The order of the low levels of two electrons on charges 5/2 and 1/2 at R = 0.8 bohr

Two electrons move in the continuum around fixed point charges: X(1) and X(2) are a distance R apart, where R = 0.8. In atomic units Ĥ = h₁ + h₂ + 1/r₁₂, with h = −∇²/2 − (5/2)/r_X(1) − (1/2)/r_X(2). Energies omit the Coulomb energy among the centres, (5/4)/0.8 = 1.5625. The point group is C∞v, of whose rotations about the z axis only multiples of 45° are used to sort the states. Levels are numbered 1¹Σ⁺, 2¹Σ⁺, … in each sector. How much of their order can be proved?

Bounds are rounded outwards (lower ones down, upper ones up). Gaps come from the printed numbers.

The states of h below −0.24 are counted by the eigenvalues above 1 of its Birman–Schwinger kernel. Expanding that in 1300 Sturmians, with a bound on the rest, shows that eigenvalue number 31 is at most 0.878, so there are only 30: 10×σ + 6×π + 3×δ + φ. Gaussian orbitals |i⟩ approximate those, and 5×σ + 3×π + δ more allow for correlation. Bounds on their residuals prove h ≥ Σ eᵢ|i⟩⟨i| − 0.24(1 − P), where P projects on all 43. These are the main ones used below, with their radius about the centre of charge, their mean inverse distance from each kind of centre (which shows where they sit) and their e:

orbital | √⟨r²⟩ | ⟨1/r_X(1)⟩ | ⟨1/r_X(2)⟩ | e
1σ | 0.678 | 2.53 | 1.26 | −3.735
2σ | 1.75 | 0.80 | 0.97 | −1.206
1π | 1.90 | 0.71 | 0.64 | −1.082
3σ | 2.35 | 0.68 | 0.50 | −1.018
4σ | 4.3 | 0.35 | 0.39 | −0.522

Without repulsion a configuration has its bare energy, the sum of its e. A state with an electron outside P is only known to lie above −3.735 − 0.24 = −3.975, a ceiling on every bound from these orbitals. Bazley's projection restores part of the repulsion: by Cauchy–Schwarz, 1/r₁₂ is at least the operator that is (Q r₁₂ Q)⁻¹ on a set Q of configurations and 0 elsewhere, so that replacement lowers every level. Here Q holds all 1849 products, and the true Ĥ in the same space gives upper bounds (10 s). Each gap is relative to the level's distance below the one-electron ion at −3.735.

level | leading configuration (uncertified) | its bare energy | lower | upper | gap
1¹Σ⁺ | (1σ)² 96% | −3.735 − 3.735 = −7.470 | −6.087 | −6.015 | 3.2%
1³Σ⁺ | 1σ 2σ 79% | −3.735 − 1.206 = −4.941 | −4.354 | −4.347 | 1.1%
2¹Σ⁺ | 1σ 2σ 73% | −3.735 − 1.206 = −4.941 | −4.281 | −4.265 | 3.0%
2³Σ⁺ | 1σ 3σ 79% | −3.735 − 1.018 = −4.753 | −4.272 | −4.266 | 1.1%
1³Π | 1σ 1π 88% | −3.735 − 1.082 = −4.817 | −4.259 | −4.253 | 1.2%
3¹Σ⁺ | 1σ 3σ 74% | −3.735 − 1.018 = −4.753 | −4.226 | −4.214 | 2.5%
1¹Π | 1σ 1π 79% | −3.735 − 1.082 = −4.817 | −4.222 | −4.212 | 2.1%
3³Σ⁺ | 1σ 4σ 59% | −3.735 − 0.522 = −4.257 | −3.990 | −3.984 | 2.4%

The same calculation puts every other level at −3.975 or above, so exactly 3·1 + 1·2 + 3·3 + 1·6 = 20 states lie lower, counting each level's spin and spatial degeneracy. The proved order is 1¹Σ⁺ < 1³Σ⁺ < {2¹Σ⁺, 2³Σ⁺} < 1³Π < {3¹Σ⁺, 1¹Π} < 3³Σ⁺, with overlapping enclosures in braces. Repulsion puts 2³Σ⁺ below 1¹Π, although 1σ 3σ starts 0.064 above 1σ 1π.

Separate Temple–Lehmann bounds with correlated Gaussians narrow 1¹Σ⁺ to [−6.0203409, −6.0203316], 1³Σ⁺ to [−4.349348, −4.348881], 2¹Σ⁺ to [−4.26806, −4.26784], 1³Π to [−4.254724, −4.254167] and 3¹Σ⁺ to [−4.21657, −4.21641].

Where one configuration makes up at least half of both a triplet and a singlet of the same symmetry, the best of these enclosures test Hund's rule. The means are those of the pure configuration in each spin:

configuration | levels | ⟨r₁₂⟩ | ⟨1/r₁₂⟩ | singlet − triplet | lower level
1σ 2σ | 1³Σ⁺, 2¹Σ⁺ | 1.81, 1.66 | 0.663, 0.827 | [0.080821, 0.081508] | triplet
1σ 3σ | 2³Σ⁺, 3¹Σ⁺ | 2.26, 2.22 | 0.522, 0.637 | [0.04943, 0.05559] | triplet
1σ 1π | 1³Π, 1¹Π | 1.91, 1.79 | 0.630, 0.741 | [0.032167, 0.042724] | triplet